Moment hierarchy for a compass-type model on a bond-depleted square lattice, K = (−1, −1, −1)

Spins 1/2 with Pauli matrices σ = (X, Y, Z) sit on an infinite square lattice with 1/4 of its bonds removed. Its 2D cell has eight sites (A1, A2, B1, B2, C1, C2, D1, D2), and B2(0,1) is B2 shifted by (0,1) cells. Each cell's twelve bonds form three symmetry classes:
class 1, K₁ = −1: x-bonds A1–B1, A2–B2(0,1); y-bonds A1–B2, A2–B1 (making chains)
class 2, K₂ = −1: x-bonds B1–C2(0,1), B2–C1; y-bonds B1–C1, B2–C2 (making chains)
class 3, K₃ = −1: x-bonds A1–D1, A2–D2; y-bonds A1–D2(−1,0), A2–D1(1,1) (making chains)
H = Σ K σᵞᵢσᵞⱼ counts each bond once. Here γ is the bond's own axis. Bound the ground-state energy per site, e.

Bounds and proved ranges are rounded outwards (lower ends down, upper ends up). Gaps and percentages come from the printed numbers.

Let k₁, k₂, k₃ be the means of ⟨σᵞσᵞ⟩ over each class. Then e = −0.5 k₁ − 0.5 k₂ − 0.5 k₃. A symmetry that permutes the bonds' axes permutes X, Y and Z with them, by a rotation that includes time reversal if the permutation is odd. Squares give a first bound. Products are symmetrized, so that anticommuting strings cancel, and a string outside H is bounded by ±1.
Call A1 site 0 and B1, B2, D1, D2(−1,0) sites 1 to 4, with T₁ = X₀X₁+Y₀Y₂ and T₂ = X₀X₃+Y₀Y₄. For V = −2.5 + 0.7 T₁ + T₂,
  0 ≤ V² = 6.25 − 3.5 T₁ − 5T₂ + 0.49 T₁² + 1.4 T₁T₂ + T₂².
On average T₁ = 2k₁, T₂ = 2k₃, T₁² = 2, T₁T₂ ≤ 2 and T₂² = 2, so −7k₁ − 10k₃ ≥ −12.03.
Call B1 site 0 and A1, A2, C2(0,1), C1 sites 1 to 4, with T₁ = X₀X₁+Y₀Y₂ and T₂ = X₀X₃+Y₀Y₄. For V = −2.5 + 0.7 T₁ + T₂,
  0 ≤ V² = 6.25 − 3.5 T₁ − 5T₂ + 0.49 T₁² + 1.4 T₁T₂ + T₂².
On average T₁ = 2k₁, T₂ = 2k₂, T₁² = 2, T₁T₂ ≤ 2 and T₂² = 2, so −7k₁ − 10k₂ ≥ −12.03.
Call C1 site 0 and B2, B1 sites 1 to 2, with T₁ = X₀X₁+Y₀Y₂. For V = −1.4 + T₁,
  0 ≤ V² = 1.96 − 2.8 T₁ + T₁².
On average T₁ = 2k₂ and T₁² = 2, so −5.6 k₂ ≥ −3.96.
Multiplying by 0.05, 0.02143 and 5/98 and adding gives e ≥ −1.06135 + R, with the remainder R = 0.00001 k₁ + 0.00002 k₂ (rounded away from zero). Since k₁ ≥ −1 and k₂ ≥ −1, R ≥ −0.00003. So e ≥ −1.0614.

Any state bounds e from above. These repeat a unit along the given cell vectors, perhaps with commuting or disjoint gates on top, so that interval arithmetic can evaluate them on the infinite lattice.
optimized unit | repeated by | e ≤
eight unentangled spins | (1,0) (0,1) | −0.75 + 10⁻⁶
eight spins with 12 commuting gates exp(−iθSᶻSᶻ), one a bond, in local axes | (1,0) (0,1) | −0.8619
one 16-site cluster | (1,0) (0,2) | −0.8619
one 16-site cluster joined by four 4-site gates | (1,0) (0,2) | −0.8747

The matrix ⟨P†Q⟩ over any list of operators is positive semidefinite in every state. A ground state averaged over symmetries keeps its energy, so entries can be equated under translations and 4 point operations, and many vanish or coincide by spin symmetries and time reversal. Optimizing over the remaining entries, or moments, is a semidefinite program, whose dual certificate is verified in interval arithmetic. Lists are centred on A1, B1, C1 and D1, with 1 included, and reach is the sum of an operator's sites' distances from the centre, in bonds. For example, with A1, B1, B2, D1 as sites 0 to 3, the matrix's real part includes
P \ Q | X₀ | X₁ | X₃ | iZ₀Y₂
X₀ | 1 | k₁ | k₃ | k₁
X₁ | k₁ | 1 | ⟨X₁X₃⟩ | 0
X₃ | k₃ | ⟨X₁X₃⟩ | 1 | 0
iZ₀Y₂ | k₁ | 0 | 0 | 1

rung | operators added (how many at each centre) | moments | e ≥ | relative gap to −0.8747 | uncertified k₁, k₂, k₃ | seconds
1 | X, Y, Z to reach 1 (15+15+9+9); H's own bond strings to reach 1 (4+4+2+2) | 5 | −1.0607 | 21% | 0.71, 0.71, 0.71 | <0.1
2 | X, Y, Z to reach 8 (423+405+351+423); H's own bond strings to reach 11 (108+104+88+96) | 623 | −1.0607 | 21% | 0.71, 0.71, 0.71 | 0.6
3 | other Pauli strings on bonds to reach 15 (1536+1408+1248+1504) | 637 | −0.9538 | 9.0% | 0.59, 0.66, 0.66 | 0.6
4 | products of spins two steps apart to reach 6 (639+468+396+531) | 1180 | −0.9402 | 7.5% | 0.58, 0.65, 0.65 | 1
5 | three-spin products to reach 5 (567+594+378+351) | 1390 | −0.9123 | 4.3% | 0.58, 0.62, 0.62 | 2
6 | H's own bond strings to reach 15 (192+176+156+188); products of spins two steps apart to reach 14 (2979+2718+2502+2925); three-spin products to reach 14 (3996+4050+2673+3591) | 4314 | −0.9100 | 4.0% | 0.58, 0.62, 0.62 | 85
Three-spin products live on connected triples.

Starting from rung 5's −0.9123, each group of operators is either dropped or extended by one shell, and the extensions' gains were used to choose rung 6:
operators | e ≥ if dropped | next reach (how many) | moments | e ≥ if extended
X, Y, Z | −0.9133 | not run | – | –
H's own bond strings | −0.9175 | 13 (142+136+122+146) | 1768 | −0.9120
other Pauli strings on bonds | −0.9135 | not run | – | –
products of spins two steps apart | −0.9177 | 8 (1008+954+630+981) | 1579 | −0.9112
three-spin products | −0.9402 | 6 (945+918+702+729) | 1692 | −0.9113
Dropping three-spin products costs most, 0.0279 or 74% of that rung's gap. Adding other Pauli strings on bonds gained 0.1069 at first, but only 0.0012 of that is lost by dropping them now.

Rung 6 raises the −1.0614 worked out above to −0.9100, with a separate certificate that isn't printed. So −0.9100 ≤ e ≤ −0.8747, which is 0.1247 to 0.1600 below the unentangled state's −0.75. Diagonalizing 16 sites with periods (1,1) (1,−1) gives an uncertified −0.8905. Minimizing and maximizing a mean under rung 5 and e ≤ −0.8747 bounds it too.
symmetry-averaged mean | rung 6, uncertified | best trial state | proved range
k₁ | 0.578 | 0.552 | 0.459 to 0.632
k₂ | 0.621 | 0.602 | 0.523 to 0.646
k₃ | 0.621 | 0.596 | 0.522 to 0.646

At other values of K₂, rung 5 and a state with commuting gates, its repeating unit and angles chosen afresh for each row, give these bounds, beside the rung's uncertified means:
K₂ | e ≥ | e ≤ | relative gap | k₁ | k₂ | k₃
−1.75 | −1.1473 | −1.0891 | 5.3% | 0.57 | 0.63 | 0.63
−1.5 | −1.0687 | −1.0130 | 5.5% | 0.57 | 0.63 | 0.63
−1.25 | −0.9903 | −0.9372 | 5.7% | 0.57 | 0.63 | 0.62
−0.75 | −0.8347 | −0.7889 | 5.8% | 0.58 | 0.62 | 0.62
−0.5 | −0.7579 | −0.7175 | 5.6% | 0.59 | 0.61 | 0.62
0 | −0.6170 | −0.5860 | 5.3% | 0.62 | 0.00 | 0.62